The best shape of cluster for the t–J–V model on the square lattice with diagonal bonds at n = 3/5

Spin-½ electrons move on an infinite two-dimensional lattice, and the operators c are projected so that no site is doubly occupied. The bond vectors, in the lattice basis, are of two types:
  α (sides): (1,0), (0,1), with t = 1, V = 1, J = 1.5
  β (diagonals): (1,1), (1,−1), with t = 0.5, V = 0.5, J = 0.38
Each site has eight bonds.

  H = Σ_bonds [−t T_ij + V n_i n_j + J(S_i·S_j − (1/4) n_i n_j)],

with T_ij = Σ_σ (c†_iσ c_jσ + h.c.), n_i = n_i↑ + n_i↓ and S_i the spin at i. There are n = 3/5 electrons per site, and e is the ground-state energy per site.

Which of these clusters of five sites gives the highest lower bound on e? Sites are named by position, so 10 is the site at (1,0).
  (a) 00 02 11 21 30
  (b) 01 02 10 13 20
  (c) 02 03 10 11 22
  (d) 01 03 11 12 20
  (e) 01 02 11 20 22
  (f) 00 01 02 11 20
  (g) 01 02 10 11 21
  (h) 01 10 11 12 21
  (i) 00 01 02 10 11

Bounds are rounded outwards (lower ones down, upper ones up). Gaps come from the printed numbers.

Averaging a ground state over the lattice's symmetries keeps its energy and gives equivalent terms equal means. So if a cluster operator h has the same total coefficient, for each type of term, as one cell of H − μ Σ n_i, then e − 0.6μ = ⟨h⟩, which is at least the lowest level λ of h over all sectors of particle number and Sᶻ. Each bound has its own best μ, and a cluster's means refer to a mixture of the lowest states of h with the right density. A cell has two α bonds and two β bonds, so with the sites numbered as listed, equal weights are:
cluster | bonds | shape | weight of a bond (α, β) | of a site
(a) | α 34, β 13 23 45 | tree | 2, 2/3 | 1/5
(b) | α 12 35, β 13 24 | path | 1, 1 | 1/5
(c) | α 12 34, β 14 45 | tree | 1, 1 | 1/5
(d) | α 13 34, β 14 24 35 | triangle, two dangling sites | 1, 2/3 | 1/5
(e) | α 12 13, β 23 34 35 | triangle, two dangling sites | 1, 2/3 | 1/5
(f) | α 12 23 24, β 14 34 45 | two triangles, one dangling site | 2/3, 2/3 | 1/5
(g) | α 12 14 34 45, β 13 24 35 | three triangles | 1/2, 2/3 | 1/5
(h) | α 13 23 34 35, β 12 14 25 45 | four triangles | 1/2, 1/2 | 1/5
(i) | α 12 14 23 25 45, β 15 24 35 | five triangles | 2/5, 2/3 | 1/5

Upper bounds come from trial states. Uncorrelated sites, filled at random, have energy 0.7416. A Fermi sea with one fixed spin direction on each site in a quadrupled cell (a net spin of 0.05 per site, densities that differ by up to 0.58 on equivalent sites) gives e ≤ −0.0700. Separate strips holding 13/16 of the bonds, in matrix-product states of bond dimension 120, give e ≤ −0.5054. A gap is the distance from a lower bound to −0.5054, relative to the energy 0.7416 + 0.5054 = 1.2470 gained over the uncorrelated sites.

Each bound is at its best μ. N lists the particle numbers in one optimal mixture, with uncertified probabilities.
cluster | equal weights | optimized weights | gap | N | seconds
(a) | −2.0434 | −1.9813 | 118% | 2 (0.486), 3 (0.028), 4 (0.486) | 0.1
(b) | −2.1288 | −1.9902 | 119% | 2 (0.03), 3 (0.94), 4 (0.03) | 0.1
(c) | −2.1254 | −1.9444 | 115% | 3 | 0.2
(d) | −1.9198 | −1.7625 | 101% | 3 | 0.2
(e) | −1.9122 | −1.7614 | 101% | 3 | 0.1
(f) | −1.8766 | −1.5853 | 87% | 3 | 0.1
(g) | −1.6395 | −1.4092 | 72% | 2 (0.04), 3 (0.92), 4 (0.04) | 0.2
(h) | −1.3074 | −1.3050 | 64% | 3 | <0.1
(i) | −1.5425 | −1.2689 | 61% | 2 (0.057), 3 (0.886), 4 (0.057) | 0.2

Cluster (i) is best after optimization, while with equal weights (h) is best. Here a cluster with more bonds always gives the better optimized bound. Reweighting helps (f) most, by 0.2913.

The weights of (b), at μ = 2.36, round to
  h = −1.07 T_12 − 0.93 T_35 − 0.94 T_13 − 0.06 T_24 + 1.62 S_1·S_2 + 1.38 S_3·S_5 + 0.4 S_1·S_3 + 0.36 S_2·S_4 + 0.68 n_1 n_2 + 0.57 n_3 n_5 + 0.67 n_1 n_3 + 0.14 n_2 n_4 − 0.92 n_1 − 0.32 n_2 − 0.86 n_3 − 0.01 n_4 − 0.25 n_5.
With 0, 1, 2, … electrons the lowest levels are about 0.00, −2.33, −3.403, −3.406, −3.403, −2.58. The proved minimum gives e ≥ −3.4065 + 2.36 × 0.6 = −1.9905. A separate certificate, not shown, has less rounded coefficients, and its own minimum over all particle numbers gives −1.9902.

The weights of (h), at μ = 3.21, round to
  h = −2(T_13 + T_23 + T_34 + T_35)/4 − (T_12 + T_14 + T_25 + T_45)/4 + 3(S_1·S_3 + S_2·S_3 + S_3·S_4 + S_3·S_5)/4 + 0.76(S_1·S_2 + S_1·S_4 + S_2·S_5 + S_4·S_5)/4 + 1.25(n_1 n_3 + n_2 n_3 + n_3 n_4 + n_3 n_5)/4 + 0.81(n_1 n_2 + n_1 n_4 + n_2 n_5 + n_4 n_5)/4 − 2.46(n_1 + n_2 + n_4 + n_5)/4 − 0.75 n_3.
The levels are about 0.00, −1.95, −3.229, −3.231, −3.15, −2.09. The proved minimum gives e ≥ −3.2310 + 3.21 × 0.6 = −1.3050.

For (i), at μ = 3.98, h is the sum over rows of the coefficient times the average of the operators.
operators | equal share | mean at equal shares (uncertified) | optimized coefficient, rounded
T_ij on α bonds, total −2:
  T_12 | 1/5 | 0.55 | −0.55
  T_14 | 1/5 | 0.63 | −0.23
  T_23 | 1/5 | 0.37 | −0.65
  T_25 | 1/5 | 0.61 | −0.21
  T_45 | 1/5 | 0.57 | −0.36
T_ij on β bonds, total −1:
  T_15 | 1/3 | 0.62 | −0.24
  T_24 | 1/3 | 0.58 | −0.41
  T_35 | 1/3 | 0.34 | −0.35
S_i·S_j on α bonds, total 3:
  S_1·S_2 | 1/5 | −0.10 | 0.89
  S_1·S_4 | 1/5 | −0.22 | 0.32
  S_2·S_3 | 1/5 | −0.11 | 1.02
  S_2·S_5 | 1/5 | −0.11 | 0.27
  S_4·S_5 | 1/5 | −0.10 | 0.5
n_i n_j on α bonds, total 1.25:
  n_1 n_2 | 1/5 | 0.22 | 0.07
  n_1 n_4 | 1/5 | 0.29 | 0.08
  n_2 n_3 | 1/5 | 0.38 | −0.28
  n_2 n_5 | 1/5 | 0.15 | 0.87
  n_4 n_5 | 1/5 | 0.20 | 0.51
S_i·S_j on β bonds, total 0.76:
  S_1·S_5 | 1/3 | −0.09 | 0.16
  S_2·S_4 | 1/3 | −0.08 | 0.45
  S_3·S_5 | 1/3 | −0.05 | 0.15
n_i n_j on β bonds, total 0.81:
  n_1 n_5 | 1/3 | 0.18 | 0.63
  n_2 n_4 | 1/3 | 0.21 | 0.13
  n_3 n_5 | 1/3 | 0.35 | 0.05
n_i, total −3.98:
  n_1 | 1/5 | 0.60 | −0.82
  n_2 | 1/5 | 0.48 | −0.75
  n_3 | 1/5 | 0.88 | 0.21
  n_4 | 1/5 | 0.61 | −0.74
  n_5 | 1/5 | 0.44 | −1.88
The levels are about 0.00, −2.32, −3.658, −3.659, −3.661, −3.26. The proved minimum gives e ≥ −3.6613 + 3.98 × 0.6 = −1.2733. A separate certificate with less rounded coefficients gives −1.2689. Equal weights let ⟨n_3⟩ exceed ⟨n_5⟩ by 0.44, and the optimum brings both to about 0.60.

The gap 0.7635 of (i) splits among the terms of H by the difference of their uncertified means:
term | coefficient per site | mean in the bound | in the best trial state | part of the gap
T_ij on α bonds | −2 | 0.500 | 0.353 | 0.294
T_ij on β bonds | −1 | 0.440 | 0.199 | 0.241
S_i·S_j on α bonds | 3 | −0.141 | −0.092 | 0.147
n_i n_j on α bonds | 1.25 | 0.304 | 0.328 | 0.030
S_i·S_j on β bonds | 0.76 | −0.042 | −0.016 | 0.020
n_i n_j on β bonds | 0.81 | 0.303 | 0.342 | 0.032

Two shapes can share H, each adding its own λ. Pairing (i) with (h) gives −1.2677, and pairing it with (a), (b), (c), (d), (e), (f) or (g) gains nothing at this precision.

Result: −1.2677 ≤ e ≤ −0.5054, a gap of 61%. The lower bound comes from pairing (i) with (h), by a separate certificate that is not shown. The best mean-field energy found, −0.0700, is too high by 0.4354 to 1.1977.

With J and V tripled, the optimized bounds become (a) −2.1323, (b) −2.2028, (c) −2.0998, (d) −1.8483, (e) −1.8555, (f) −1.4856, (g) −1.2419, (h) −1.0946 and (i) −0.9752, so the lead is unchanged.